NH₂⁸⁺ as a scalene triangle: a lower bound from the local energy, built term by term

An electron moves around these fixed nuclei, with positions (x, y, z) in bohr:
  1: charge 7 at (0, 0, 0)
  2: charge 1 at (0.49, −0.28, 0)
  3: charge 1 at (0.92, 0.01, 0)
E is the ground-state energy. In atomic units, without the constant repulsion between the nuclei, H = −∇²/2 + V, where V is the sum over the nuclei of −(charge)/(distance from the nucleus). Write Δ for ∇².
A variational calculation with many Gaussians gives E ≈ −27.375 (computed). The task is to prove a lower bound without a basis set.

Terms that are alike share a coefficient, and are written as sums:
  Σ is over all the nuclei
  Σ_A is over nucleus 1
  Σ_B is over nucleus 2
  Σ_C is over nucleus 3
  Σ_K is over the pair (2, 3), 0.52 apart
  Σ_L is over the pair (1, 2), 0.56 apart
  Σ_M is over the pair (1, 3), 0.92 apart
Inside a sum, a is the electron's distance from the first nucleus and b from the second. So |∇a| = 1 and Δa = 2/a, and c = ∇a·∇b is the cosine of the angle between the directions to the two nuclei. Also r² = x² + y² + z².

The local energy of φ = exp(−S) is
  W = Hφ/φ = V + ΔS/2 − |∇S|²/2.
For any state ψ, integration by parts gives ⟨ψ|H − W|ψ⟩ = ∫|∇ψ − ψ∇φ/φ|²/2 ≥ 0, so E ≥ inf W (Barta's inequality). Here S must be finite inside the region. It may have cusps, but no kink across a surface, which would add a delta function to W. W is concave in the coefficients of S, so optimizing them is a convex problem with one constraint for each configuration, and only a few constraints are active. Adding a multiple of f to S changes W at the rate Δf/2 − ∇S·∇f. It can raise the best bound by at most its coefficient times the sum of these rates, weighted by the active constraints' Lagrange multipliers. Limits are for ε → 0⁺. Where W diverges, the constraint is that its leading coefficient is not negative, and the rates are those of that coefficient. The rates use the printed coefficients. Multipliers and optimized values are only computed. The multipliers add up to 1, apart from those where W diverges, and negligible ones are left out. “Proved” means that W ≥ the bound was verified for all configurations by interval arithmetic on boxes, with 1/r as a coordinate far away, and with each pole bounded through its coefficient. Proved bounds are rounded down, and the gaps and their percentages come from the bounds and E as printed.

Start with S = α Σ_A(a) + β Σ_B(a) + γ Σ_C(a), a product of orbitals on all the nuclei. W's poles at the nuclei must not be negative, so α ≥ 7, β ≥ 1 and γ ≥ 1. But far away all the ∇a are parallel, so |∇S|² tends to at least 81, and the best bound is only −81/2. S needs each cusp only near its own nucleus.

Each new term comes from a scan of simple ones, with additive constants sized from the variational calculation. Every candidate in turn is added, with all the coefficients roughly optimized, and one is picked by how close its bound comes to the computed E, with a penalty for a long formula. The other candidates shown are sampled afterwards, favouring those that gain, but leaving out any that beat it or nearly tie. Pairs of the candidates shown are tried too, though some may be skipped. A pair is kept only if it looks clearly better than those tried that include the term picked and have no tiny coefficient. The search also tries dropping a term that it added earlier. These tries are reported only when they are adopted.

Round 1. About 270 candidates are tried for a term δf, including these:
  f = Σ_K(a/(a + b)), Δf = Σ_K(2/(a(a + b)) − 2(2 + c)/(a + b)² − 2a/(b(a + b)²) + 4a(1 + c)/(a + b)³).
  f = ln(2 Σ_A(exp(−6a)) + Σ_B(exp(−6a)) + Σ_C(exp(−6a))).
  f = Σ_M(ln(0.1 + ab)), Δf = Σ_M(2a/(b(0.1 + ab)) + 2b/(a(0.1 + ab)) + 2c/(0.1 + ab) − a²/(0.1 + ab)² − b²/(0.1 + ab)² − 2abc/(0.1 + ab)²).
  f = Σ_K((a − b)²), Δf = Σ_K(12 − 4a/b − 4b/a − 4c).
With all the coefficients optimized again:
  f | best δ | bound
  Σ_K(a/(a + b)) | no gain (meaning under about 1% of what is left to gain)
  ln(2 Σ_A(exp(−6a)) + Σ_B(exp(−6a)) + Σ_C(exp(−6a))) | −0.22 | −27.68
  Σ_M(ln(0.1 + ab)) | 0.33 | −33.76
  Σ_K((a − b)²) | −0.49 | −34.50
Keep ln(2 Σ_A(exp(−6a)) + Σ_B(exp(−6a)) + Σ_C(exp(−6a))), so that S = α Σ_A(a) + β Σ_B(a) + γ Σ_C(a) + δ ln(2 Σ_A(exp(−6a)) + Σ_B(exp(−6a)) + Σ_C(exp(−6a))).
With δ = −0.22, γ = 0.04, β = 0.06 and α = 5.72, E ≥ −27.7 is proved, which leaves a gap of 0.33 to the computed E.
At the optimum, the active constraints are:
  (1) (0.2, 0.06, 0.17), 0.27 from nucleus 1: multiplier 0.38
  (2) (−0.076, 0.015, 0), 0.077 from nucleus 1: multiplier 0.34
  (3) (0.04, −0.23, 0), 0.23 from nucleus 1: multiplier 0.25
  (4) (0.7, −0.33, 0), 0.22 from nucleus 2: multiplier 0.03

Round 2. About 270 candidates are tried for a term ηf, including these:
  f = Σ_A(√(0.01 + a²)), Δf = Σ_A(3/√(0.01 + a²) − a²/((0.01 + a²)√(0.01 + a²))).
  f = x/(0.03 + r²), Δf = 8r²x/(0.03 + r²)³ − 10x/(0.03 + r²)².
  f = ln(Σ_A(exp(−6a)) + 30 Σ_B(exp(−6a)) + Σ_C(exp(−6a))).
  f = ln(Σ_A(exp(−8a)) + Σ_B(exp(−8a)) + 1.5 Σ_C(exp(−8a))).
  f = ln(Σ(a)), for which, with m for the sum, ∇m = Σ((1)∇a), Δm = Σ(2/a) and Δf = Δm/m − |∇m|²/m².
  f = y/(0.01 + r²)², Δf = 24r²y/(0.01 + r²)⁴ − 20y/(0.01 + r²)³.
With all the coefficients optimized again:
  f | rates at (1), (2), (3), (4) | weighted sum | best η | bound
  Σ_A(√(0.01 + a²)) | −2.7, 6.0, −2.0, −5.4 | 0.35 | 0.025 | −27.68
  x/(0.03 + r²) | −19, 380, −6.6, 6.7 | 120 | 0.0012 | −27.59
  ln(Σ_A(exp(−6a)) + 30 Σ_B(exp(−6a)) + Σ_C(exp(−6a))) | −6.8, −0.42, −14, 12 | −5.9 | −0.010 | −27.64
  ln(Σ_A(exp(−8a)) + Σ_B(exp(−8a)) + 1.5 Σ_C(exp(−8a))) | 27, −45, 23, 21 | 1.3 | 0.12 | −27.55
  ln(Σ(a)) | 2.1, −4.7, 0.079, −4.0 | −0.90 | −0.058 | −27.65
  y/(0.01 + r²)² | 590, −17000, −4000, −25 | −6600 | no gain
Keep ln(Σ_A(exp(−8a)) + Σ_B(exp(−8a)) + 1.5 Σ_C(exp(−8a))), so that S = α Σ_A(a) + β Σ_B(a) + γ Σ_C(a) + δ ln(2 Σ_A(exp(−6a)) + Σ_B(exp(−6a)) + Σ_C(exp(−6a))) + η ln(Σ_A(exp(−8a)) + Σ_B(exp(−8a)) + 1.5 Σ_C(exp(−8a))).
With η = 0.12, δ = −0.38, γ = 0.03, β = 0.043 and α = 5.73, E ≥ −27.552 is proved, which leaves a gap of 0.18.
At the optimum, the active constraints are:
  (1) (0.13, 0.05, 0.16), 0.21 from nucleus 1: multiplier 0.4
  (2) (−0.076, 0.003, 0), 0.076 from nucleus 1: multiplier 0.26
  (3) (−0.02, −0.17, 0), 0.17 from nucleus 1: multiplier 0.26
  (4) (0.45, 0.29, 0), 0.54 from nucleus 1: multiplier 0.07
  (5) (0.64, −0.33, 0), 0.16 from nucleus 2: multiplier 0.01

Round 3. About 260 candidates are tried for a term ζf, including these:
  f = Σ_L(a/(a + b)), Δf = Σ_L(2/(a(a + b)) − 2(2 + c)/(a + b)² − 2a/(b(a + b)²) + 4a(1 + c)/(a + b)³).
  f = x²y²/(0.01 + r²)², Δf = 2x²/(0.01 + r²)² + 2y²/(0.01 + r²)² − 44x²y²/(0.01 + r²)³ + 24r²x²y²/(0.01 + r²)⁴.
  f = Σ_L(a/(0.5 + b)), Δf = Σ_L(2/(a(0.5 + b)) − 2a/(b(0.5 + b)²) − 2c/(0.5 + b)² + 2a/(0.5 + b)³).
  f = Σ_K(1/(a + b)), Δf = Σ_K(−2/(a(a + b)²) − 2/(b(a + b)²) + 4(1 + c)/(a + b)³).
  f = ln(0.03 Σ_A(exp(−15a)) + Σ_B(exp(−15a)) + Σ_C(exp(−15a))).
  f = Σ_L(ln(a + b)), Δf = Σ_L(2/(a(a + b)) + 2/(b(a + b)) − 2(1 + c)/(a + b)²).
  f = ln(Σ_A(exp(−4a)) + Σ_B(exp(−4a)) + 30 Σ_C(exp(−4a))).
With all the coefficients optimized again:
  f | rates at (1), (2), (3), (4), (5) | weighted sum | best ζ | bound
  Σ_L(a/(a + b)) | −3.7, 5.4, −3.0, −1.5, 0.92 | −0.95 | −0.024 | −27.531
  x²y²/(0.01 + r²)² | 3.0, 23, 16, −4.1, −1.4 | 11 | 0.00029 | −27.543
  Σ_L(a/(0.5 + b)) | −2.4, 5.0, −1.2, −3.6, −7.3 | −0.30 | −0.097 | −27.529
  Σ_K(1/(a + b)) | −2.0, 5.0, 0.63, 0.18, −3.1 | 0.65 | 0.012 | −27.541
  ln(0.03 Σ_A(exp(−15a)) + Σ_B(exp(−15a)) + Σ_C(exp(−15a))) | 62, −89, 40, 1.5, 9.6 | 12 | no gain
  Σ_L(ln(a + b)) | −2.0, −2.2, −0.0056, −7.3, −9.2 | −2.0 | −0.039 | −27.486
  ln(Σ_A(exp(−4a)) + Σ_B(exp(−4a)) + 30 Σ_C(exp(−4a))) | −5.4, −1.8, 6.3, −15, −11 | −2.2 | −0.0060 | −27.540
Keep Σ_L(ln(a + b)), so that S = α Σ_A(a) + β Σ_B(a) + γ Σ_C(a) + δ ln(2 Σ_A(exp(−6a)) + Σ_B(exp(−6a)) + Σ_C(exp(−6a))) + η ln(Σ_A(exp(−8a)) + Σ_B(exp(−8a)) + 1.5 Σ_C(exp(−8a))) + ζ Σ_L(ln(a + b)).
With ζ = −0.04, η = 0.1, δ = −0.354, γ = 0.04, β = 0.105 and α = 5.78, E ≥ −27.494 is proved, which leaves a gap of 0.12.
At the optimum, the active constraints are:
  (1) (−0.09, 0.01, 0), 0.091 from nucleus 1: multiplier 0.34
  (2) (0.08, −0.11, 0), 0.14 from nucleus 1: multiplier 0.31
  (3) (0.17, 0.22, 0.15), 0.32 from nucleus 1: multiplier 0.21
  (4) (0.44, 0.42, 0), 0.61 from nucleus 1: multiplier 0.12
  (5) (0.68, −0.35, 0), 0.20 from nucleus 2: multiplier 0.02

Round 4. About 260 candidates are tried for a term κf, including these:
  f = ln(Σ_A(exp(−4a)) + 0.2 Σ_B(exp(−4a)) + Σ_C(exp(−4a))).
  f = Σ_K(1/(a + b)).
  f = Σ_L(ln(0.1 + ab)), Δf = Σ_L(2a/(b(0.1 + ab)) + 2b/(a(0.1 + ab)) + 2c/(0.1 + ab) − a²/(0.1 + ab)² − b²/(0.1 + ab)² − 2abc/(0.1 + ab)²).
  f = Σ_M(a/(0.5 + b)), Δf = Σ_M(2/(a(0.5 + b)) − 2a/(b(0.5 + b)²) − 2c/(0.5 + b)² + 2a/(0.5 + b)³).
  f = Σ_L(ln(0.03 + ab)), Δf = Σ_L(2a/(b(0.03 + ab)) + 2b/(a(0.03 + ab)) + 2c/(0.03 + ab) − a²/(0.03 + ab)² − b²/(0.03 + ab)² − 2abc/(0.03 + ab)²).
With all the coefficients optimized again:
  f | rates at (1), (2), (3), (4), (5) | weighted sum | best κ | bound
  ln(Σ_A(exp(−4a)) + 0.2 Σ_B(exp(−4a)) + Σ_C(exp(−4a))) | −14, −2.0, 14, 12, 3.5 | −0.93 | −0.044 | −27.461
  Σ_K(1/(a + b)) | 4.9, −5.6, 0.60, 2.2, 3.3 | 0.39 | 0.011 | −27.483
  Σ_L(ln(0.1 + ab)) | 8.2, 0.80, −12, −12, −13 | −1.2 | no gain
  Σ_M(a/(0.5 + b)) | 2.4, 0.40, −3.2, −5.0, −7.4 | −0.48 | −0.061 | −27.465
  Σ_L(ln(0.03 + ab)) | −0.36, −1.6, −17, −14, −22 | −6.3 | no gain
Keep ln(Σ_A(exp(−4a)) + 0.2 Σ_B(exp(−4a)) + Σ_C(exp(−4a))), so that S = α Σ_A(a) + β Σ_B(a) + γ Σ_C(a) + δ ln(2 Σ_A(exp(−6a)) + Σ_B(exp(−6a)) + Σ_C(exp(−6a))) + η ln(Σ_A(exp(−8a)) + Σ_B(exp(−8a)) + 1.5 Σ_C(exp(−8a))) + ζ Σ_L(ln(a + b)) + κ ln(Σ_A(exp(−4a)) + 0.2 Σ_B(exp(−4a)) + Σ_C(exp(−4a))).
With κ = −0.04, ζ = −0.04, η = 0.113, δ = −0.341, γ = 0.027, β = 0.108 and α = 5.804, E ≥ −27.464 is proved, which leaves a gap of 0.089.
At the optimum, the active constraints are:
  (1) (0.1, 0.22, 0.16), 0.29 from nucleus 1: multiplier 0.37
  (2) (−0.1, 0.02, 0), 0.10 from nucleus 1: multiplier 0.32
  (3) (0.07, −0.1, 0), 0.12 from nucleus 1: multiplier 0.25
  (4) (0.23, −0.19, 0), 0.28 from nucleus 2: multiplier 0.05
  (5) (0.62, −0.33, 0), 0.14 from nucleus 2: multiplier 0.01
  (6) (ε, 0, 0), on nucleus 1: εW → α − 5.89δ − 7.91η + 1.77ζ − 3.82κ − 7 (to three digits), multiplier 0.31

Round 5. About 250 candidates are tried for a term νf, including these:
  f = ln(1.5 Σ_A(exp(−15a)) + Σ_B(exp(−15a)) + Σ_C(exp(−15a))).
  f = xy/(0.03 + r²)², Δf = 24r²xy/(0.03 + r²)⁴ − 28xy/(0.03 + r²)³.
  f = ln(0.2 Σ_A(exp(−15a)) + Σ_B(exp(−15a)) + Σ_C(exp(−15a))).
  f = ln(Σ_A(exp(−8a)) + Σ_B(exp(−8a)) + 30 Σ_C(exp(−8a))).
  f = Σ_M(ln(0.1 + ab)).
With all the coefficients optimized again:
  f | rates at (1), (2), (3), (4), (5), (6) | weighted sum | best ν | bound
  ln(1.5 Σ_A(exp(−15a)) + Σ_B(exp(−15a)) + Σ_C(exp(−15a))) | 54.0, −40.1, −19.1, 62.6, −4.18, −15.0 | 0.81 | no gain
  xy/(0.03 + r²)² | −36, 420, 900, 66, −8.8, 0 | 350 | 0.000017 | −27.458
  ln(0.2 Σ_A(exp(−15a)) + Σ_B(exp(−15a)) + Σ_C(exp(−15a))) | 56, −40, −11, −73, −4.2, −15 | −3.2 | −0.0050 | −27.445
  ln(Σ_A(exp(−8a)) + Σ_B(exp(−8a)) + 30 Σ_C(exp(−8a))) | 31, −19, −3.7, −7.9, −3.6, −7.8 | 1.6 | 0.0095 | −27.450
  Σ_M(ln(0.1 + ab)) | −11, 0.091, −1.8, −6.0, −1.8, 9.2 | −2.0 | no gain
Keep ln(0.2 Σ_A(exp(−15a)) + Σ_B(exp(−15a)) + Σ_C(exp(−15a))), so that S = α Σ_A(a) + β Σ_B(a) + γ Σ_C(a) + δ ln(2 Σ_A(exp(−6a)) + Σ_B(exp(−6a)) + Σ_C(exp(−6a))) + η ln(Σ_A(exp(−8a)) + Σ_B(exp(−8a)) + 1.5 Σ_C(exp(−8a))) + ζ Σ_L(ln(a + b)) + κ ln(Σ_A(exp(−4a)) + 0.2 Σ_B(exp(−4a)) + Σ_C(exp(−4a))) + ν ln(0.2 Σ_A(exp(−15a)) + Σ_B(exp(−15a)) + Σ_C(exp(−15a))).
With ν = −0.005, κ = −0.062, ζ = −0.04, η = 0.147, δ = −0.362, γ = 0.024, β = 0.106 and α = 5.79, E ≥ −27.448 is proved, which leaves a gap of 0.073.

In all, S = 5.79 Σ_A(a) + 0.106 Σ_B(a) + 0.024 Σ_C(a) − 0.362 ln(2 Σ_A(exp(−6a)) + Σ_B(exp(−6a)) + Σ_C(exp(−6a))) + 0.147 ln(Σ_A(exp(−8a)) + Σ_B(exp(−8a)) + 1.5 Σ_C(exp(−8a))) − 0.04 Σ_L(ln(a + b)) − 0.062 ln(Σ_A(exp(−4a)) + 0.2 Σ_B(exp(−4a)) + Σ_C(exp(−4a))) − 0.005 ln(0.2 Σ_A(exp(−15a)) + Σ_B(exp(−15a)) + Σ_C(exp(−15a)))
gives E ≥ −27.448. The gap is 0.27% of the binding energy, −E.